The equation of state of the mass-imbalanced Hubbard model on the chain of edge-sharing hexagons

Spin-½ electrons move on an infinite one-dimensional lattice with sites A, B, C and D in each cell. Each cell's bonds, with the far end's cell offset in brackets, are of two types:
  α (legs): A–B, C–D, B–A(1), D–C(1)
  β (rungs): A–C
Coordination numbers are 3 for A and C, and 2 for B and D.

  H = Σ_bonds [−t↑ T↑_ij − t↓ T↓_ij] + Σ_sites U d_i,

with T↑_ij = c†_i↑ c_j↑ + h.c., T↓_ij = c†_i↓ c_j↓ + h.c., n_i = n_i↑ + n_i↓ and d_i = n_i↑ n_i↓. Here t↑ = 1, t↓ = 0.8 and U = 10. Let e(n) be the ground-state energy per site at n electrons per site. What do bounds on it prove about the chemical potential, the charge gap at n = 1/2 and phase separation?

Bounds are rounded outwards (lower ones down, upper ones up), and the lines' intercepts down. Percentages come from the printed numbers.

Lower bounds come from Anderson's argument. In a symmetry-averaged state equivalent terms have equal means, so one cell of H − μ Σ n_i has the same mean as any cluster operator h with the same total coefficient for each type of term. That mean is at least the lowest level of h over all particle numbers. The equivalent sites are A ~ C and B ~ D. The coefficients are optimized on the sites B0 A1 B1 C1, and then on A0 B0 C0 D0 A1 B1 C1, there with T_ij and S_i·S_j allowed on further pairs (T_ij = Σ_σ (c†_iσ c_jσ + h.c.) and S_i the spin at i), in 6 s a point. Sites are named by position, so B1 is site B of cell 1. Upper bounds are from matrix-product states of bond dimension up to 56. The gap between the two is given relative to the energy that the upper bound gains over uncorrelated sites, filled at random so as to minimize just the on-site terms.

At n = 1/2, with sites numbered from 1 as listed, the coefficients on four sites, at μ = −0.05, round to
  h = −3.2(T↓_12 + T↓_23)/2 − 0.8 T↓_24 − 4(T↑_12 + T↑_23)/2 − T↑_24 + 17.61 d_2 + 2.39 d_4 + 20(d_1 + d_3)/2 + 0.38 n_2 − 0.28 n_4 + 0.1(n_1 + n_3)/2.
With 0, 1, 2, … electrons the lowest levels are about 0.00, −2.81, −3.480, −3.36, −1.76, 0.79, 10.22, 21.45, 40.40. The proved minimum gives e ≥ [−3.4800 − 0.05 × 2]/4 = −0.895.

The table's other lower bounds, including all those on 7 sites, come from separate certificates that are not shown. Unless stated otherwise, what follows uses the better lower bound in each row. Each certificate holds at every density, as a line of slope μ below e(n).
n | lower bound, 4 sites | lower bound, 7 sites | upper bound | uncorrelated sites | gap | the better bound's line
1/8 | −0.321 | −0.321 | −0.296 | 0 | 8.4% | −0.001 − 2.562n
1/4 | −0.641 | −0.537 | −0.497 | 0 | 8.0% | −0.144 − 1.572n
3/8 | −0.793 | −0.697 | −0.646 | 0 | 7.9% | −0.296 − 1.07n
1/2 | −0.895 | −0.782 | −0.711 | 0 | 10% | −0.577 − 0.411n
5/8 | −0.875 | −0.780 | −0.705 | 0 | 11% | −1.007 + 0.363n
3/4 | −0.772 | −0.703 | −0.619 | 0 | 14% | −1.496 + 1.057n
7/8 | −0.589 | −0.542 | −0.463 | 0 | 17% | −2.011 + 1.678n
1 | −0.347 | −0.282 | −0.252 | 0 | 12% | −5.282 + 5n
5/4 | 1.728 | 1.797 | 1.885 | 2.500 | 14% | −9.382 + 8.943n
Exactly, e(0) = 0 and e(2) = 10.

Since e is convex, its slopes on either side of n lie between those of any chords to a lower and a higher density. The best chords give:
  n = 1/8: μ ≥ (−0.321 − 0)/0.125 ≥ −2.57 and μ ≤ (−0.497 + 0.321)/0.125 ≤ −1.40
  n = 1/4: μ ≥ (−0.537 + 0.296)/0.125 ≥ −1.93 and μ ≤ (−0.646 + 0.537)/0.125 ≤ −0.87
  n = 3/8: μ ≥ (−0.697 + 0.497)/0.125 ≥ −1.60 and μ ≤ (−0.711 + 0.697)/0.125 ≤ −0.11
  n = 1/2: μ ≥ (−0.782 + 0.646)/0.125 ≥ −1.09 and μ ≤ (−0.705 + 0.782)/0.125 ≤ 0.62
  n = 5/8: μ ≥ (−0.780 + 0.646)/0.25 ≥ −0.54 and μ ≤ (−0.463 + 0.780)/0.25 ≤ 1.27
  n = 3/4: μ ≥ (−0.703 + 0.711)/0.25 ≥ 0.03 and μ ≤ (−0.252 + 0.703)/0.25 ≤ 1.81
  n = 7/8: μ ≥ (−0.542 + 0.705)/0.25 ≥ 0.65 and μ ≤ (−0.252 + 0.542)/0.125 ≤ 2.32
  n = 1: μ ≥ (−0.282 + 0.463)/0.125 ≥ 1.44 and μ ≤ (1.885 + 0.282)/0.25 ≤ 8.67
  n = 5/4: μ ≥ (1.797 + 0.252)/0.25 ≥ 8.19 and μ ≤ (10 − 1.797)/0.75 ≤ 10.94
The charge gap at n = 1/2, the jump of the slope, is at most 0.62 + 1.09 = 1.71. Chords cannot show that it is positive.

If two densities coexist, e is linear between them. That rules out these pairs, and any that enclose them:
  0 and 1/4: mixed with weights 1/2 and 1/2, they have energy at least −0.269, but e(1/8) ≤ −0.296;
  1/8 and 1/2: mixed with weights 2/3 and 1/3, they have energy at least −0.475, but e(1/4) ≤ −0.497;
  1/4 and 5/8: mixed with weights 2/3 and 1/3, they have energy at least −0.618, but e(3/8) ≤ −0.646;
  3/8 and 3/4: mixed with weights 2/3 and 1/3, they have energy at least −0.699, but e(1/2) ≤ −0.711;
  1/2 and 7/8: mixed with weights 2/3 and 1/3, they have energy at least −0.702, but e(5/8) ≤ −0.705;
  5/8 and 1: mixed with weights 1/3 and 2/3, they have energy at least −0.448, but e(7/8) ≤ −0.463;
  7/8 and 5/4: mixed with weights 2/3 and 1/3, they have energy at least 0.237, but e(1) ≤ −0.252;
  1 and 2: mixed with weights 3/4 and 1/4, they have energy at least 2.288, but e(5/4) ≤ 1.885.

At a given μ the density minimizes e − μn. A line a + sn and a trial value Φ of e − μn then require a + (s − μ)n ≤ Φ.
  At μ = −0.5 the state with n = 1/2 reaches −0.461, so n ≥ (−0.461 + 0.144)/(−1.572 + 0.5) ≥ 0.29 and n ≤ (−0.461 + 1.007)/(0.363 + 0.5) ≤ 0.64.
  At μ = 2 the state with n = 1 reaches −2.252, so n ≥ (−2.252 + 1.496)/(1.057 − 2) ≥ 0.80 and n ≤ (−2.252 + 5.282)/(5 − 2) ≤ 1.01.
  At μ = 4.5 the state with n = 1 reaches −4.752, so n ≥ (−4.752 + 2.011)/(1.678 − 4.5) ≥ 0.97 and n ≤ (−4.752 + 9.382)/(8.943 − 4.5) ≤ 1.05.
  At μ = 6.5 the state with n = 1 reaches −6.752, so n ≥ (−6.752 + 2.011)/(1.678 − 6.5) ≥ 0.98 and n ≤ (−6.752 + 9.382)/(8.943 − 6.5) ≤ 1.08.